Handy–Bessis bounds for the well 2x⁶ + 0.5x²

A particle on the whole line has H = ½p² + V, with V = 2x⁶ + 0.5x² and ħ = m = 1. Bound the lowest level, E₀.

Bounds, including derived ones, are rounded outwards (lower ones down, upper ones up). Widths come from the printed numbers.

The lowest state has no node, so μₜ = ∫xᵗψ dx are the moments of a positive measure. For a test function h, (H − E)h = R with
  R = −0.5h″ + (2x⁶ + 0.5x² − E)h.
At E = E₀, ∫Rψ dx = 0. Taking h = xᵗ for even t gives
  2μₜ₊₆ + 0.5μₜ₊₂ − Eμₜ − 0.5t(t − 1)μₜ₋₂ = 0
With μ₀ = 1, in terms of E, μ₂ and μ₄,
  μ₆ = 0.5E − 0.25μ₂
  μ₈ = 0.5 + 0.5Eμ₂ − 0.25μ₄
  μ₁₀ = (−2E + 49μ₂ + 8Eμ₄)/16
  μ₁₂ = (−2 + 4E² − 4Eμ₂ + 121μ₄)/16
  μ₁₄ = (466E − 273μ₂ + 16E²μ₂ − 16Eμ₄)/64

Their Hankel matrix must be positive. For instance,
  μ₂μ₆ − μ₄² = 0.5Eμ₂ − 0.25μ₂² − μ₄² ≥ 0
  μ₄μ₈ − μ₆² = (−4E² + 4Eμ₂ + 8μ₄ − μ₂² + 8Eμ₂μ₄ − 4μ₄²)/16 ≥ 0
Where that fails, some h has R > 0, which the integral above forbids at E₀. At E = 0.82,
  h = x⁴ − 4x² + 4.6
  h″ = 12x² − 8
  R = 2x¹⁰ − 8x⁸ + 9.7x⁶ − 2.82x⁴ − 0.42x² + 0.228
R is positive, with minimum 0.042 at x ≈ ±0.601. As h > 0 too, the local energy E + R/h exceeds E, and E₀ > 0.82 (Barta).
At E = 1.05,
  h = x⁶ − 10x⁴ + 33x² − 32
  h″ = 30x⁴ − 120x² + 66
  R = 2x¹² − 20x¹⁰ + 66.5x⁸ − 70.05x⁶ + 12x⁴ + 9.35x² + 0.6
R is positive, with minimum 0.39 at x ≈ ±0.990. Here h changes sign at x ≈ ±1.30. Kept only where h < 0, so that hR < 0, the test function is a trial state of energy below E, so E₀ < 1.05.
The table has the best bounds found as more moments are used, each with an exactly checked h. Diagonalization guides the search for E. The interval's width is relative to the first excitation energy, E₁ − E₀ ≈ 2.40.

moments up to | largest parity block | E₀ | width | seconds
x⁶ | 2 | ≥ −0.1 | — | 0.03
x⁸ | 3 | ≥ −0.1 | — | 0.03
x¹⁰ | 3 | ≥ 0.84 | — | 0.03
x¹² | 4 | [0.85, 1.02] | 0.071 | 0.04
x¹⁴ | 4 | [0.85, 0.936] | 0.036 | 0.04
x¹⁶ | 5 | [0.893, 0.936] | 0.018 | 0.04
x²⁰ | 6 | [0.905, 0.9165] | 0.0048 | 0.06
x²⁴ | 7 | [0.91487, 0.9161] | 5.1×10⁻⁴ | 0.06
x²⁸ | 8 | [0.91515, 0.91528] | 5.4×10⁻⁵ | 0.08
x³² | 9 | [0.915199, 0.9152214] | 9.3×10⁻⁶ | 0.09
x⁴⁰ | 11 | [0.91521847, 0.91521882] | 1.5×10⁻⁷ | 0.1

Any positive factor may multiply both the measure and the test function, which changes the recursion. With moments up to x¹², and factors scaled to the diagonalized state's size:

factor | E₀ | width
exp(−0.5x²) | [0.883, 1.10] | 0.090
exp(−x²) | [0.83, 0.98] | 0.063
exp(−3x²) | [0.897, 1.15] | 0.11
exp(−0.5x⁴) | [0.889, 0.924] | 0.015
exp(−x⁴) | ≤ 1.17 | —
exp(−3x⁴) | ≤ 1.5 | —

With the factor exp(−0.5x⁴),
  R = −0.5h″ + 2x³h′ + (3.5x² − E)h
  0.5(4t + 7)μₜ₊₂ − Eμₜ − 0.5t(t − 1)μₜ₋₂ = 0
At E = 0.88,
  h = x⁸ − 5x⁶ + 11.4x⁴ − 16.2x² + 18.3
  h′ = 8x⁷ − 30x⁵ + 45.6x³ − 32.4x
  h″ = 56x⁶ − 150x⁴ + 136.8x² − 32.4
  R = 19.5x¹⁰ − 78.38x⁸ + 107.5x⁶ − 56.532x⁴ + 9.906x² + 0.096
R is positive, with minimum 0.046 at x ≈ ±0.679. Also h > 0, so E₀ > 0.88.
At E = 0.927,
  h = x¹⁰ − 6x⁸ + 17x⁶ − 30.4x⁴ + 40.8x² − 44.7
  h′ = 10x⁹ − 48x⁷ + 102x⁵ − 121.6x³ + 81.6x
  h″ = 90x⁸ − 336x⁶ + 510x⁴ − 364.8x² + 81.6
  R = 23.5x¹² − 117.927x¹⁰ + 224.062x⁸ − 197.359x⁶ + 79.1808x⁴ − 11.8716x² + 0.6369
R is positive, with minimum 0.050 at x ≈ ±0.917. Here h changes sign at x ≈ ±1.62, so E₀ < 0.927.

moments up to | E₀ with this factor | width | seconds
x⁶ | [0.70, 1.8] | 0.46 | 0.03
x⁸ | [0.70, 1.00] | 0.13 | 0.03
x¹⁰ | [0.889, 1.00] | 0.046 | 0.03
x¹² | [0.889, 0.924] | 0.015 | 0.03
x¹⁴ | [0.9127, 0.924] | 0.0047 | 0.04
x¹⁶ | [0.9127, 0.9160] | 0.0014 | 0.04
x²⁰ | [0.91500, 0.91529] | 1.2×10⁻⁴ | 0.05
x²⁴ | [0.915200, 0.915224] | 1.0×10⁻⁵ | 0.05
x²⁸ | [0.9152172, 0.91521909] | 7.9×10⁻⁷ | 0.06
x³² | [0.91521855, 0.91521871] | 6.7×10⁻⁸ | 0.07

Perturbation theory about the oscillator 2x², whose lowest state is exp(−x²), multiplies that state by 1 + h₁ + h₂ + …, with
  h₁ = (−9x² − 30x⁴ − 16x⁶)/96
  h₂ = (115155x² + 76905x⁴ + 42060x⁶ + 19620x⁸ + 7104x¹⁰ + 1280x¹²)/92160
Its partial sums, of the terms as rounded, compare with the best bounds on E₀ as follows.

order | energy term | sum | (sum − nearer bound)/(E₁ − E₀)
0 and 1 | 35/32 ≈ 1.094 | 1.094 | 0.074
2 | −2559/2048 ≈ −1.250 | −0.156 | −0.45
3 | ≈ 14.904 | 14.748 | 5.8
4 | ≈ −327.547 | −312.799 | −130

Let E* be the lowest level for odd states. With test functions x exp(−0.5x⁴) h,
  R = −0.5h″ + (2x³ − x⁻¹)h′ + (5.5x² − E)h
  0.5(4t + 11)μₜ₊₂ − Eμₜ − 0.5t(t + 1)μₜ₋₂ = 0
  μ₂ = (2/11)E
  μ₄ = (66 + 4E²)/209
  μ₆ = (892E + 8E³)/5643
At E = 3.2,
  h = x⁸ − 5x⁶ + 11.5x⁴ − 15.95x² + 14.9
  h′ = 8x⁷ − 30x⁵ + 46x³ − 31.9x
  h″ = 56x⁶ − 150x⁴ + 138x² − 31.9
  R = 21.5x¹⁰ − 90.7x⁸ + 135.25x⁶ − 83.325x⁴ + 17.99x² + 0.17
R is positive, with minimum 0.095 at x ≈ ±0.786. Also h > 0, so E* > 3.2.
At E = 3.35,
  h = x¹⁰ − 8x⁸ + 28x⁶ − 58x⁴ + 81.7x² − 77.5
  h′ = 10x⁹ − 64x⁷ + 168x⁵ − 232x³ + 163.4x
  h″ = 90x⁸ − 448x⁶ + 840x⁴ − 696x² + 163.4
  R = 25.5x¹² − 175.35x¹⁰ + 461.8x⁸ − 588.8x⁶ + 382.45x⁴ − 119.945x² + 14.525
R is positive, with minimum 0.11 at x ≈ ±0.963. Here h changes sign at x ≈ ±1.76, so E* < 3.35.
Moments up to x³² put E* in [3.31755583, 3.31755644], and E* − E₀ in [2.40233712, 2.40233789].